Power iteration with two-sided bounds for a lattice exciton on a wheel with seven spokes

The bonds ⟨ij⟩ are 1–2, 1–7, 1–8, 2–3, 2–8, 3–4, 3–8, 4–5, 4–8, 5–6, 5–8, 6–7, 6–8, 7–8. An electron hops with amplitude −t and a hole with −t′. They have energy U on the same site and V on bonded sites. Enclose the lowest eigenvalue E₀ for
  (a) t = 1; t′ = 4; U = −4; V = 0
  (b) t = 2; t′ = 1 on 1–2, 1–7, 2–3, 3–4, 4–5, 5–6, 6–7 and 2 elsewhere; U = −6; V = −1
  (c) t = 3; t′ = 2; U = −6; V = 0

Bounds are rounded outwards (lower ones down, upper ones up). Percentages come from the rounded numbers as printed.

(a) Let ψ depend on the particles' sites, in the order named. No off-diagonal element is positive, so by Perron–Frobenius some ground state is nonnegative and has every symmetry. Up to the site permutations (1 2 3 4 5 6 7) and (1 2)(3 7)(4 6), the amplitudes (with their weights) are ψ₁ on [1,1] (7), ψ₂ on [1,2] (14), ψ₃ on [1,3] (14), ψ₄ on [1,4] (14), ψ₅ on [1,8] (7), ψ₆ on [8,1] (7), ψ₇ on [8,8] (1). The weight w counts the configurations that share an amplitude. H is symmetric for the squared norm Σ wψ², and ⟨H⟩ = Σ wψ(Hψ)/Σ wψ². On the amplitudes, H acts as
  (Hψ)₁ = −4ψ₁ − 10ψ₂ − 4ψ₅ − ψ₆
  (Hψ)₂ = −5ψ₁ − 5ψ₃ − 4ψ₅ − ψ₆
  (Hψ)₃ = −5ψ₂ − 5ψ₄ − 4ψ₅ − ψ₆
  (Hψ)₄ = −5ψ₃ − 5ψ₄ − 4ψ₅ − ψ₆
  (Hψ)₅ = −4ψ₁ − 8ψ₂ − 8ψ₃ − 8ψ₄ − 2ψ₅ − ψ₇
  (Hψ)₆ = −ψ₁ − 2ψ₂ − 2ψ₃ − 2ψ₄ − 8ψ₆ − 4ψ₇
  (Hψ)₇ = −7ψ₅ − 28ψ₆ − 4ψ₇

For any positive ψ, E₀ lies between the least and the greatest ratio Hψ/ψ (Collatz–Wielandt), taken entry by entry. A well-chosen constant minus H amplifies the ground state. Apply 1 − H repeatedly, removing common factors. Each row gives valid bounds, rounded outwards, with the first entry that sets each, and the best are kept:
ψ | Hψ | least ratio | greatest ratio
(1, 1, 1, 1, 1, 1, 1) | (−19, −15, −15, −15, −31, −19, −39) | −39.0000 (ψ₇) | −15.0000 (ψ₂)
(5, 4, 4, 4, 8, 5, 10) | (−97, −82, −77, −77, −142, −109, −236) | −23.6000 (ψ₇) | −17.7500 (ψ₅)
(102, 86, 81, 81, 150, 114, 246) | (−1982, −1629, −1549, −1524, −2938, −2494, −5226) | −21.8772 (ψ₆) | −18.8148 (ψ₄)
The last ψ has ⟨H⟩ = −13221954/669068 ≤ −19.7617.

Hence −21.8772 ≤ E₀ ≤ −19.7617, a gap of 13% of the trial energy's depth below the best unsymmetrized configuration (at −4). Numerically (uncertified) E₀ ≈ −19.9618, so the lower bound has 91% of the slack.

(b) Now
  (Hψ)₁ = −6ψ₁ − 6ψ₂ − 2ψ₅ − 2ψ₆
  (Hψ)₂ = −3ψ₁ − ψ₂ − 3ψ₃ − 2ψ₅ − 2ψ₆
  (Hψ)₃ = −3ψ₂ − 3ψ₄ − 2ψ₅ − 2ψ₆
  (Hψ)₄ = −3ψ₃ − 3ψ₄ − 2ψ₅ − 2ψ₆
  (Hψ)₅ = −2ψ₁ − 4ψ₂ − 4ψ₃ − 4ψ₄ − 5ψ₅ − 2ψ₇
  (Hψ)₆ = −2ψ₁ − 4ψ₂ − 4ψ₃ − 4ψ₄ − 3ψ₆ − 2ψ₇
  (Hψ)₇ = −14ψ₅ − 14ψ₆ − 6ψ₇

Apply −1 − H repeatedly:
ψ | Hψ | least ratio | greatest ratio
(1, 1, 1, 1, 1, 1, 1) | (−16, −11, −10, −10, −21, −19, −34) | −34.0000 (ψ₇) | −10.0000 (ψ₃)
(15, 10, 9, 9, 20, 18, 33) | (−226, −158, −133, −130, −308, −262, −730) | −22.1213 (ψ₇) | −14.4444 (ψ₄)
(211, 148, 124, 121, 288, 244, 697) | (−3218, −2217, −1871, −1799, −4828, −4120, −11630) | −16.8853 (ψ₆) | −14.8677 (ψ₄)
The last ψ has ⟨H⟩ = −40518490/2521710 ≤ −16.0678.

Hence −16.8853 ≤ E₀ ≤ −16.0678, a gap of 8.1% of the trial energy's depth below the best unsymmetrized configuration (at −6). Numerically E₀ ≈ −16.1315, so the lower bound has 92% of the slack.

(c) Now
  (Hψ)₁ = −6ψ₁ − 10ψ₂ − 2ψ₅ − 3ψ₆
  (Hψ)₂ = −5ψ₁ − 5ψ₃ − 2ψ₅ − 3ψ₆
  (Hψ)₃ = −5ψ₂ − 5ψ₄ − 2ψ₅ − 3ψ₆
  (Hψ)₄ = −5ψ₃ − 5ψ₄ − 2ψ₅ − 3ψ₆
  (Hψ)₅ = −2ψ₁ − 4ψ₂ − 4ψ₃ − 4ψ₄ − 6ψ₅ − 3ψ₇
  (Hψ)₆ = −3ψ₁ − 6ψ₂ − 6ψ₃ − 6ψ₄ − 4ψ₆ − 2ψ₇
  (Hψ)₇ = −21ψ₅ − 14ψ₆ − 6ψ₇

Apply −1 − H repeatedly:
ψ | Hψ | least ratio | greatest ratio
(1, 1, 1, 1, 1, 1, 1) | (−21, −15, −15, −15, −23, −27, −41) | −41.0000 (ψ₇) | −15.0000 (ψ₂)
(10, 7, 7, 7, 11, 13, 20) | (−191, −146, −131, −131, −230, −248, −533) | −26.6500 (ψ₇) | −18.7142 (ψ₃)
(181, 139, 124, 124, 219, 235, 513) | (−3619, −2668, −2458, −2383, −4763, −4831, −10967) | −21.7489 (ψ₅) | −19.1942 (ψ₂)
The last ψ has ⟨H⟩ = −39055922/1915820 ≤ −20.3860.

Hence −21.7489 ≤ E₀ ≤ −20.3860, a gap of 9.5% of the trial energy's depth below the best unsymmetrized configuration (at −6). Numerically E₀ ≈ −20.4585, so the lower bound has 95% of the slack.